Casimir inequalities for a spin-1 Heisenberg strip with three sites, two squares and one hexagon per cell

Each cell n ∈ ℤ has spins aₙ, bₙ and cₙ of length 1 (ħ = 1), and

H = Σₙ [4 (aₙ·bₙ + aₙ·bₙ₊₁ + bₙ·aₙ₊₁) + 3 (aₙ·cₙ + cₙ·aₙ₊₂)].

Bound the ground-state energy per cell, e, in exact rationals by adding angular momenta.

Bounds are rounded outwards (lower ones down, upper ones up). The gap and percentages come from the printed bounds, and the one after “at most” is rounded up.

Averaged over n, let x = ⟨aₙ·bₙ⟩, y = ⟨aₙ·cₙ + cₙ·aₙ₊₂⟩/2 and z = ⟨aₙ·bₙ₊₁ + bₙ·aₙ₊₁⟩/2, so that e = 4x + 6y + 8z. A block here is two groups of spins, with one coupling inside each and one between them. The pairs in a group of total length A add up to [A(A + 1) − Σs(s + 1)]/2, and groups of lengths A ≥ B have a scalar product in [−B(A + 1), AB]. A block's lowest level, averaged over its images under the lattice's symmetries, is a linear inequality on the means, and a linear program combines these.

Single bonds give x ≥ −2, y ≥ −2 and z ≥ −2, so e ≥ −8 − 12 − 16 = −36.

Blocks of three spins:
- a₁·(b₁ + c₁) ≥ −1×(2 + 1), so x + y ≥ −3 (the last optimum had −4).
- c₁·(a₁ + a₃) ≥ −1×(2 + 1), so y ≥ −3/2 (was −2).
- b₂·(a₁ + a₃) ≥ −1×(2 + 1), so z ≥ −3/2 (was −2).
Then e = 4(x + y) + 2y + 8z ≥ −12 − 3 − 12 = −27. An optimal point is x = −3/2, y = −3/2, z = −3/2.

Blocks of four spins:
- a₃·(c₁ + b₃ + c₃) ≥ −1×(3 + 1), so x + 2y ≥ −4 (was −9/2).
- b₂·(a₁ + a₂ + a₃) ≥ −1×(3 + 1), so x + 2z ≥ −4 (was −9/2).
- a₃·(c₁ + b₂ + c₃) ≥ −1×(3 + 1), so 2y + z ≥ −4 (was −9/2).
Then e = (x + 2y) + 3(x + 2z) + 2(2y + z) ≥ −4 − 12 − 8 = −24. An optimal point is x = −4/3, y = −4/3, z = −4/3.

Blocks of five spins:
- a₂·(b₁ + b₂ + c₂ + b₃) ≥ −1×(4 + 1), so x + y + 2z ≥ −5 (was −16/3).
- a₃·(c₁ + b₂ + b₃ + c₃) ≥ −1×(4 + 1), so x + 2y + z ≥ −5 (was −16/3).
- a₃·(c₁ + b₂ + c₃ + b₄) ≥ −1×(4 + 1), so y + z ≥ −5/2 (was −8/3).
Then e = 3(x + y + 2z) + (x + 2y + z) + (y + z) ≥ −15 − 5 − 5/2 = −45/2 = −22.5. An optimal point is x = −5/4, y = −5/4, z = −5/4.

Blocks of six spins:
- a₃·(c₁ + b₂ + b₃ + c₃ + b₄) ≥ −1×(5 + 1), so x + 2y + 2z ≥ −6 (was −25/4).
Then e = 2(x + y + 2z) + 2(x + 2y + 2z) ≥ −10 − 12 = −22. An optimal point is x = −2, y = −1, z = −1.

All two-group blocks of up to six among nine consecutive spins (ordered a₁, b₁, c₁, a₂, …), with 18 unknowns, stay at −22.

From above, take products of blocks in which two groups at full length are coupled to their least total spin. The projection theorem gives the moments, and a bond between blocks has their product. Periods of 1, 2 and 3 cells were searched.
- Single spins, repeated every cell: point a₁ up and b₁, c₁ down. Then x = −1, y = −1 and z = −1, so e ≤ −18.
- Pairs: nothing lower was found.
- Up to five spins, repeated every three cells: couple b₂ + b₃ + c₃ + b₄ (spin 4) with a₃ to total spin 3, pointing down, so that, for example, ⟨b₂·a₃⟩ = −5/4, ⟨bᶻ₂⟩ = −15/16 and ⟨aᶻ₃⟩ = 3/4; point a₁, a₂ up and c₁, c₂ down. Then x = (−2×15/16 − 5/4)/3 = −25/24, y = (−3×1 − 5/4 − 3/4 − 15/16)/6 = −95/96 and z = (−4×15/16 − 2×5/4)/6 = −25/24, so e ≤ −295/16 = −18.4375.

Numerically, weighted clusters of 8 spins certify e ≥ −22.675 (0.2 s for the best cluster tried), and a matrix-product state of bond dimension 32 certifies e ≤ −21.028 (1 s). The gap between the rational bounds −22 and −295/16 is 3.56, about 17% of |e| ≈ 21.028. By the numerical bounds, the rational lower bound's own error is at most 28% of that gap.

The matrix-product state has x = −1.184, y = −1.154 and z = −1.171 (uncertified). Its excess over −22, which includes its own error, is the sum of each inequality's slack times its multiplier:

inequality | slack | multiplier | product
x + y + 2z ≥ −5 | 0.320 | 2 | 0.640
x + 2y + 2z ≥ −6 | 0.166 | 2 | 0.332

These products, from the rounded means, add up to 0.972.

With coupling J on the x and z bonds, e = Jx + 6y + 2Jz. The inequalities above give:

J | optimal x, y, z | e ≥
0 to 3 | −1, −3/2, −1 | −9 − 3J
3 to 12 | −2, −1, −1 | −6 − 4J